Bounds on the spin states of a dimer of σ-bonded four-orbital ions with three electrons

The cluster has eight orbitals and three electrons, with model parameters in eV:
- ions A and B: orbitals σ, a, b and c at ε = 0, with σ raised by 0.3; U = 1.5, J = 0.3
Each atom has Σ εᵢnᵢ + U Σ nᵢ↑nᵢ↓, plus Kanamori's (U − 5J/2)nᵢnⱼ − 2J Sᵢ·Sⱼ + J(c†ᵢ↑c†ᵢ↓cⱼ↓cⱼ↑ + h.c.) for each pair of its orbitals. The hopping −t Σσ (c†ᵢσ cⱼσ + h.c.) has t = 0.8 for A(σ)–B(σ).

E(S) is this finite model's lowest energy with total spin S, measured from 0.6 eV, the rounded minimum without hopping. Which spin is lowest, and how much of the Hilbert space does a proof need?

Bounds are rounded outwards (lower ones down, upper ones up, after a tiny safety margin that can shift even round values). Unless stated otherwise, differences and percentages come from the printed numbers, and those marked ≤ are rounded up.

Write n(s) for an atom with n electrons and spin s. The atomic multiplets used below are
- A and B: 0(0) at 0; 1(1/2) at 0 and 0.3; 2(1) at 0.9; 2(0) at 1.2, 1.5, 1.580 and 2.620; 3(1/2) at 2.7, 3 and 3.9

Sort the states of spin S into classes by the multiplet on each atom, merging classes that differ by a symmetry of the bond pattern. If a state's parts have lengths xₖ, then ⟨H⟩ ≥ Σ fₖxₖ² − 2Σ τₖₗxₖxₗ, where fₖ is class k's atomic energy and τₖₗ, for l < k, is the norm of the hopping between two classes. So this comparison matrix's lowest eigenvalue bounds E(S) from below. H also conserves the parity of the electron count in each of {A(σ), B(σ)}, A(a), A(b), A(c), B(a), B(b) and B(c), so each parity sector can have its own matrix, and E(S) is at least the least of their bounds. Numerically a lowest state lies in (even, even, even, even, even, odd, even) for S = 1/2 and (odd, even, odd, even, even, even, odd) for S = 3/2. There the matrix has eight classes for S = 1/2 and one class for S = 3/2. Hopping within a class lowers f by the amount shown.

class | A B | f | τ to earlier rows, S = 1/2 | τ to earlier rows, S = 3/2 | x² at the bound, S = 3/2 | true weight
1 | 2(1) 1(1/2) | 0.3 | no such state | 0.800 within | 1.000 | 1.000
2 | 2(0) 1(1/2) | 0.6 | – | no such state | – | –
3 | 2(1) 1(1/2) | 0.6 | – | no such state | – | –
4 | 2(0) 1(1/2) | 0.98 | 0.693 to 3 | no such state | – | –
5 | 2(0) 1(1/2) | 1.2 | 0.400 to 4 | no such state | – | –
6 | 2(0) 1(1/2) | 2.02 | 0.693 to 3, 0.400 to 5 | no such state | – | –
7 | 3(1/2) 0(0) | 2.1 | – | no such state | – | –
8 | 3(1/2) 0(0) | 2.4 | 0.566 to 3, 0.327 to 5 | no such state | – | –
9 | 3(1/2) 0(0) | 3.3 | 0.800 to 3, 0.462 to 5 | no such state | – | –

With their entries unrounded, the matrices' lowest eigenvalues are at least −0.4049 and −0.5001. Next, keep all states below a cut in f. Alone they give an upper bound. Keeping their coupling to the rest, whose own block is replaced by floors from its comparison matrix, gives a lower bound. For S = 3/2 the cuts keep 48 and 56 of 56 states. The last row is a verified diagonalization, and the others took 0.2 s in all.

method | E(1/2) | E(3/2)
classes by charge alone | ≥ −0.823 | ≥ −0.818
classes by multiplet | ≥ −0.555 | ≥ −0.501
classes by multiplet and parity | ≥ −0.555 | ≥ −0.501
cut at 1 eV | [−0.406, −0.384] | [−0.501, −0.499]
cut at 3 eV | [−0.405, −0.384] | [−0.501, −0.499]
all states | [−0.4049, −0.4048] | [−0.5001, −0.4999]

For S = 3/2 the multiplet bound in the sector shown is tight to 10⁻⁶ eV before rounding. The ground state is a quartet, and the doublet is 95.0 to 95.3 meV higher. Given its upper bound, the rows down to the cut at 1 eV already exclude the other spin shown. Comparing the bounds by multiplet and parity with each other would wrongly favour S = 1/2.

With every hopping scaled, the bound by multiplet and parity and a numerical eigenvector give these brackets.

factor | E(1/2) | E(3/2) | width/|E(3/2)|
0.25 | [−0.00001, 0.00001] | [−0.00001, 0.00001] | –
0.5 | [−0.059, −0.008] | [−0.10001, −0.09999] | ≤0.03%
1.5 | [−1.12751, −1.12750] | [−0.90001, −0.89999] | ≤0.01%
2 | [−1.88129, −1.88128] | [−1.30001, −1.29999] | ≤0.01%